Anticommutators of three-fermion operators for the Hubbard model on an infinite decorated chain of five sites per cell

The number of electrons is free. h is the hopping below for each spin, plus U(n↑ − ½)(n↓ − ½) on each site of one cell. H is the sum of h over all shifts of the site numbers by multiples of 5. Enclose the ground-state energy per cell, e₀, for
  (a) the hopping (−4c₁†c₄ − 2c₂†c₅ − 4c₂†c₆ − 3c₃†c₅ − 3c₃†c₇ − 3c₄†c₅ − 4c₅†c₇ − 4c₅†c₈ + h.c.), with U = 16
  (b) the hopping (−3c₁†c₄ − 3c₂†c₅ − 3c₂†c₆ − 2c₃†c₅ − 2c₃†c₇ − 2c₄†c₅ − 3c₅†c₇ − c₅†c₈ + h.c.), with U = 8
  (c) the hopping (−2c₁†c₄ − c₂†c₅ − c₂†c₆ − c₃†c₅ − c₃†c₇ − c₄†c₅ − 4c₅†c₇ − 2c₅†c₈ + h.c.), with U = 24, 24, 16, 24, 24 site by site
  (d) the hopping (−c₁†c₄ − c₂†c₅ − c₂†c₆ − 3c₃†c₅ − 3c₃†c₇ − 4c₄†c₅ − c₅†c₇ − 4c₅†c₈ + h.c.), with U = 8, 8, 24, 24, 8 site by site

Bounds are rounded outwards (lower ones down, upper ones up). Percentages come from the rounded numbers as printed.

(a) For the annihilator χ of one site and spin, let ζ = 2n − 1 for the opposite spin there. Let η be (U/8)ζχ plus each neighbour's annihilator times a share of that bond's hopping. Then η†η + ηη† is the number r², the sum of the squared coefficients. With A = rχ + η and B = rχ − η, A†A + BB† = 2r(r + K), where K is the site's shares of the bonds plus half its interaction. So K ≥ −r. Take, for one translate of each site,
  at c₆, η = 2ζc₆ − 2c₂ − 2c₉, r² = 4 + 4 + 4 = 12
  at c₇, η = 2ζc₇ − (3/2)c₃ − 2c₅ − c₁₀ − 2c₁₁, r² = 4 + 9/4 + 4 + 1 + 4 = 61/4
  at c₈, η = 2ζc₈ − (3/2)c₅ − c₁₀ − (3/2)c₁₂, r² = 4 + 9/4 + 1 + 9/4 = 19/2
  at c₄, η = 2ζc₄ − 2c₁ − c₅, r² = 4 + 4 + 1 = 9
  at c₅, η = 2ζc₅ − c₂ − 2c₃ − 2c₄ − 2c₇ − (5/2)c₈, r² = 4 + 1 + 4 + 4 + 4 + 25/4 = 93/4
Each bond's two shares add up to its hopping, so H is the sum of the K over sites and spins, and e₀ ≥ −2(2√3 + √61/2 + √38/2 + 3 + √93/2) = −6 − 4√3 − √38 − √61 − √93 ≥ −36.5466.

For an upper bound, use a product of dimers, between which hopping has mean 0. A dimer with hopping t and repulsions U and U′ has the ground-state energy −√(4t² + (U + U′)²/16), and a lone electron has −U/4. Take the dimers 1–4, 3–7, 5–8, 6–9 and 10–12, repeated every ten sites. Averaging over two cells, e₀ ≤ (−√(64 + 64) − √(36 + 64) − √(64 + 64) − √(64 + 64) − √(64 + 64))/2 = −5 − 16√2 ≤ −27.6274.

Hence −36.5466 ≤ e₀ ≤ −27.6274, a gap of 117% of the trial energy's depth below the level of separate atoms (at −20).

(b) Take, for one translate of each site,
  at c₆, η = ζc₆ − c₂ − (3/2)c₉, r² = 1 + 1 + 9/4 = 17/4
  at c₇, η = ζc₇ − (3/2)c₃ − (3/2)c₅ − (3/2)c₁₀ − 2c₁₁, r² = 1 + 9/4 + 9/4 + 9/4 + 4 = 47/4
  at c₈, η = ζc₈ − (1/2)c₅ − (1/2)c₁₀ − (1/2)c₁₂, r² = 1 + 1/4 + 1/4 + 1/4 = 7/4
  at c₄, η = ζc₄ − (3/2)c₁ − c₅, r² = 1 + 9/4 + 1 = 17/4
  at c₅, η = ζc₅ − (3/2)c₂ − (3/2)c₃ − c₄ − (3/2)c₇ − (1/2)c₈, r² = 1 + 9/4 + 9/4 + 1 + 9/4 + 1/4 = 9
So e₀ ≥ −2(√17/2 + √47/2 + √7/2 + √17/2 + 3) = −6 − √7 − 2√17 − √47 ≥ −23.7477.

Take the dimers 1–4, 2–5, 3–7, 6–9 and 8–10, repeated every ten sites. Averaging over two cells, e₀ ≤ (−√(36 + 16) − √(36 + 16) − √(16 + 16) − √(36 + 16) − √(16 + 16))/2 = −4√2 − 3√13 ≤ −16.4735.

Hence −23.7477 ≤ e₀ ≤ −16.4735, a gap of 112% of the trial energy's depth below the level of separate atoms (at −10).

(c) Take, for one translate of each site,
  at c₆, η = 3ζc₆ − (1/2)c₂ − c₉, r² = 9 + 1/4 + 1 = 41/4
  at c₇, η = 3ζc₇ − (1/2)c₃ − 2c₅ − (1/2)c₁₀ − (1/2)c₁₁, r² = 9 + 1/4 + 4 + 1/4 + 1/4 = 55/4
  at c₈, η = 2ζc₈ − (1/2)c₅ − (1/2)c₁₀ − (1/2)c₁₂, r² = 4 + 1/4 + 1/4 + 1/4 = 19/4
  at c₄, η = 3ζc₄ − c₁ − (1/2)c₅, r² = 9 + 1 + 1/4 = 41/4
  at c₅, η = 3ζc₅ − (1/2)c₂ − (1/2)c₃ − (1/2)c₄ − 2c₇ − (3/2)c₈, r² = 9 + 1/4 + 1/4 + 1/4 + 4 + 9/4 = 16
So e₀ ≥ −2(√41/2 + √55/2 + √19/2 + √41/2 + 4) = −8 − √19 − 2√41 − √55 ≥ −32.5814.

Take the dimers 1–4 and 5–7 in every cell, and one electron on each remaining site. Then e₀ ≤ −√(16 + 144) − √(64 + 144) − 4 = −4 − 4√10 − 4√13 ≤ −31.0713.

Hence −32.5814 ≤ e₀ ≤ −31.0713, a gap of 49% of the trial energy's depth below the level of separate atoms (at −28).

(d) Take, for one translate of each site,
  at c₆, η = ζc₆ − (1/2)c₂, r² = 1 + 1/4 = 5/4
  at c₇, η = ζc₇ − (1/2)c₃ − (1/2)c₅ − (1/2)c₁₀ − (1/2)c₁₁, r² = 1 + 1/4 + 1/4 + 1/4 + 1/4 = 2
  at c₈, η = 3ζc₈ − (5/2)c₅ − 2c₁₀ − (5/2)c₁₂, r² = 9 + 25/4 + 4 + 25/4 = 51/2
  at c₄, η = 3ζc₄ − c₁ − (5/2)c₅, r² = 9 + 1 + 25/4 = 65/4
  at c₅, η = ζc₅ − (1/2)c₂ − c₃ − (3/2)c₄ − (1/2)c₇ − (3/2)c₈, r² = 1 + 1/4 + 1 + 9/4 + 1/4 + 9/4 = 7
So e₀ ≥ −2(√5/2 + √2 + √102/2 + √65/2 + √7) = −2√2 − √5 − 2√7 − √65 − √102 ≥ −28.5178.

Take the dimers 3–7 and 4–5 in every cell, and one electron on each remaining site. Then e₀ ≤ −√(36 + 64) − √(64 + 64) − 2 = −12 − 8√2 ≤ −23.3137.

Hence −28.5178 ≤ e₀ ≤ −23.3137, a gap of 98% of the trial energy's depth below the level of separate atoms (at −18).